Boundary terms in a cluster bound for the t–J model on the honeycomb bilayer at n = 1/2

Spin-½ electrons move on an infinite two-dimensional lattice with sites A, B, C and D in each cell, and the operators c are projected so that no site is doubly occupied. Each cell's bonds, with the far end's cell offset in brackets, are of two types:
  α: A–B, C–D, B–A(1,0), D–C(1,0), B–A(0,1), D–C(0,1), with t = 1, J = 0.4
  β (between the layers): A–C, B–D, with t = 2, J = 1.6
Each site has four bonds.

  H = Σ_bonds [−t T_ij + J(S_i·S_j − (1/4) n_i n_j)],

with T_ij = Σ_σ (c†_iσ c_jσ + h.c.), n_i = n_i↑ + n_i↓ and S_i the spin at i. There are n = 1/2 electrons per site, or 2 per cell, and e is the ground-state energy per site.

Take the cluster A00 B00 C00 D00 A01 C01 A10, with sites numbered 1 to 7 in that order. Sites are named by position, so B10 is site B of cell (1,0). Which equalities between the means of equivalent operators raise its lower bound on e most, once the weights of H's own terms are optimized?

Bounds are rounded outwards (lower ones down, upper ones up), and a tiny safety margin can shift even round values. Gaps and percentages come from the printed numbers.

Averaging a ground state over the lattice's symmetries keeps its energy and gives equivalent terms equal means. All sites are equivalent. So if a cluster operator h has the same total coefficient, for each type of term, as one cell of H − μ Σ n_i, then 4e − 2μ = ⟨h⟩, which is at least the lowest level λ of h over all sectors of particle number and Sᶻ. Each bound has its own best μ, and a cluster's means refer to a mixture of the lowest states of h with the right density. The cluster has the bonds α 12 25 27 34 46, β 13 24 56. Equal weights give
  h = −1.2(T_12 + T_25 + T_27 + T_34 + T_46) − (4/3)(T_13 + T_24 + T_56) + 0.48(S_1·S_2 + S_2·S_5 + S_2·S_7 + S_3·S_4 + S_4·S_6) − 0.12(n_1 n_2 + n_2 n_5 + n_2 n_7 + n_3 n_4 + n_4 n_6) + (16/15)(S_1·S_3 + S_2·S_4 + S_5·S_6) − (4/15)(n_1 n_3 + n_2 n_4 + n_5 n_6) − μ[(4/7)(n_1 + n_2 + n_3 + n_4 + n_5 + n_6 + n_7)],
and e ≥ −1.5972 at μ ≈ −0.33. The largest sector has 210 states. Some of the means that should agree are (uncertified)
  T_12 0.466, T_27 0.556, T_34 0.526;
  S_1·S_2 −0.034, S_2·S_7 −0.029, S_3·S_4 −0.051;
  n_1 n_2 0.210, n_2 n_7 0.165, n_3 n_4 0.187;
  T_13 0.749, T_24 0.531;
  S_1·S_3 −0.083, S_2·S_4 −0.117;
  n_1 n_3 0.126, n_2 n_4 0.209;
  n_1 0.503, n_2 0.520, n_3 0.513, n_4 0.497, n_7 0.451.
The optimized weights, at μ = −0.61, round to
  h = −2.63(T_12 + T_25)/2 − 1.21 T_27 − 2.16(T_34 + T_46)/2 − 0.78(T_13 + T_56)/2 − 3.22 T_24 + 0.76(S_1·S_2 + S_2·S_5)/2 + 0.42 S_2·S_7 + 1.22(S_3·S_4 + S_4·S_6)/2 + 0.76(S_1·S_3 + S_5·S_6)/2 + 2.44 S_2·S_4 + 0.05(n_1 n_2 + n_2 n_5)/2 + 0.26 n_2 n_7 − 0.91(n_3 n_4 + n_4 n_6)/2 − 0.32(n_1 n_3 + n_5 n_6)/2 − 0.48 n_2 n_4 + 0.12(n_1 + n_5)/2 + 0.62 n_2 + 0.75(n_3 + n_6)/2 + 1.18 n_4 − 0.23 n_7.
With 0, 1, 2, … electrons the lowest levels are about 0.00, −3.49, −4.92, −4.965, −4.968, −4.91, −4.05, −1.54. The proved minimum gives e ≥ [−4.9676 − 0.61 × 2]/4 = −1.5469. A separate certificate, not shown, has less rounded coefficients, and its own minimum over all particle numbers gives −1.5460.

Upper bounds come from trial states. Uncorrelated sites, filled at random, have energy −0.0875. A Fermi sea with one fixed spin direction on each site (hardly any net spin) gives e ≤ −1.0749. Separate strips holding 7/8 of the bonds, in matrix-product states of bond dimension 120, give e ≤ −1.3457. A gap is the distance from a lower bound to −1.3457, relative to the energy −0.0875 + 1.3457 = 1.2582 gained over the uncorrelated sites.

If operators F and G are equivalent in the lattice, a multiple of F − G may be added to h, and the best one forces ⟨F⟩ = ⟨G⟩. Below, operators are averaged over the permutations generated by (1 5)(3 6). We write S_ij = ½ c†_i σ c_j + h.c. (σ being the Pauli matrices). For the five types of operator whose means disagree most, among simple ones on up to three orbitals, imposing just the most violated relation gives
  T_17 − T_15, with mean 0.294: e ≥ −1.5369;
  n_2 T_17 − n_2 T_15, with mean 0.171: e ≥ −1.5367;
  n_1 T_57 − n_7 T_15, with mean 0.165: e ≥ −1.5395;
  n_4 T_17 − n_4 T_15, with mean 0.157: e ≥ −1.5378;
  T_37 − T_16, with mean 0.131: e ≥ −1.5440.
Each step below makes such trials and keeps the best, reoptimizing all coefficients. An arrow is a translation, and ~ another symmetry.
step | F | G | their sites | ⟨F⟩, ⟨G⟩ before | both after | lower bound | its rise as a share of the starting gap
1 | n_2 T_17 | n_2 T_15 | B00 A00 A10 ~ B00 A00 A01 | 0.066, −0.105 | −0.019 | −1.5367 | 4.6%
2 | n_2 T_17 | n_4 T_36 | B00 A00 A10 ~ D00 C00 C01 | −0.019, −0.122 | −0.021 | −1.5324 | 2.1%
3 | T_14 | T_23 | A00 D00 ~ B00 C00 | 0.411, 0.311 | 0.356 | −1.5237 | 4.3%
4 | n_2 T_47 | n_1 T_23 | B00 D00 A10 ~ A00 B00 C00 | 0.172, 0.141 | 0.149 | −1.5213 | 1.2%
5 | n_2 T_37 | n_4 T_37 | B00 C00 A10 ~ D00 C00 A10 | −0.025, −0.049 | −0.032 | −1.5201 | 0.6%
6 | S_4·S_15 | S_2·S_36 | D00 A00 A01 ~ B00 C00 C01 | −0.055, −0.073 | −0.067 | −1.5192 | 0.4%
7 | n_7 T_14 | n_1 T_45 | A10 A00 D00 ~ A00 D00 A01 | 0.197, 0.173 | 0.186 | −1.5183 | 0.4%
8 | S_3·S_14 | S_2·S_14 | C00 A00 D00 ~ B00 A00 D00 | −0.116, −0.132 | −0.130 | −1.5172 | 0.5%
9 | n_4 T_37 | n_4 T_16 | D00 C00 A10 ~ D00 A00 C01 | −0.026, −0.049 | −0.039 | −1.5168 | 0.2%

At step 4 the largest mismatch, 0.051 between T_37 and T_16, would have gained 0.0005, against 0.0024 for the one kept.

Optimizing the weights of H's terms imposes 13 relations and gives −1.5460. Whole families add to that:
family | more relations | lower bound | share of that gap closed
+ S_k·S_ij | 41 | −1.5099 | 18%
+ n_k T_ij | 41 | −1.5158 | 15%
+ T_ij | 5 | −1.5211 | 12%
+ n_k S_i·S_j | 41 | −1.5271 | 9.4%
+ S_i·S_j | 5 | −1.5389 | 3.5%
+ n_k n_i n_j | 14 | −1.5424 | 1.8%
+ n_i n_j | 5 | −1.5435 | 1.2%
+ the families on up to two orbitals together | 15 | −1.5186 | 14%
The single families' largest mismatches at the optimized weights are S_1·S_25 0.013 against S_7·S_12 −0.048; n_2 T_17 0.066 against n_2 T_15 −0.105; T_17 0.234 against T_15 −0.060; n_1 S_4·S_7 −0.008 against n_1 S_4·S_5 −0.043; S_4·S_7 −0.035 against S_1·S_4 −0.084; n_2 n_3 n_7 0.087 against n_1 n_4 n_6 0.073; n_3 n_7 0.234 against n_1 n_6 0.219.

Result: −1.5099 ≤ e ≤ −1.3457, a gap of 13%. The lower bound comes from adding the family S_k·S_ij, by a separate certificate that is not shown. The best mean-field energy found, −1.0749, is too high by 0.2708 to 0.4350.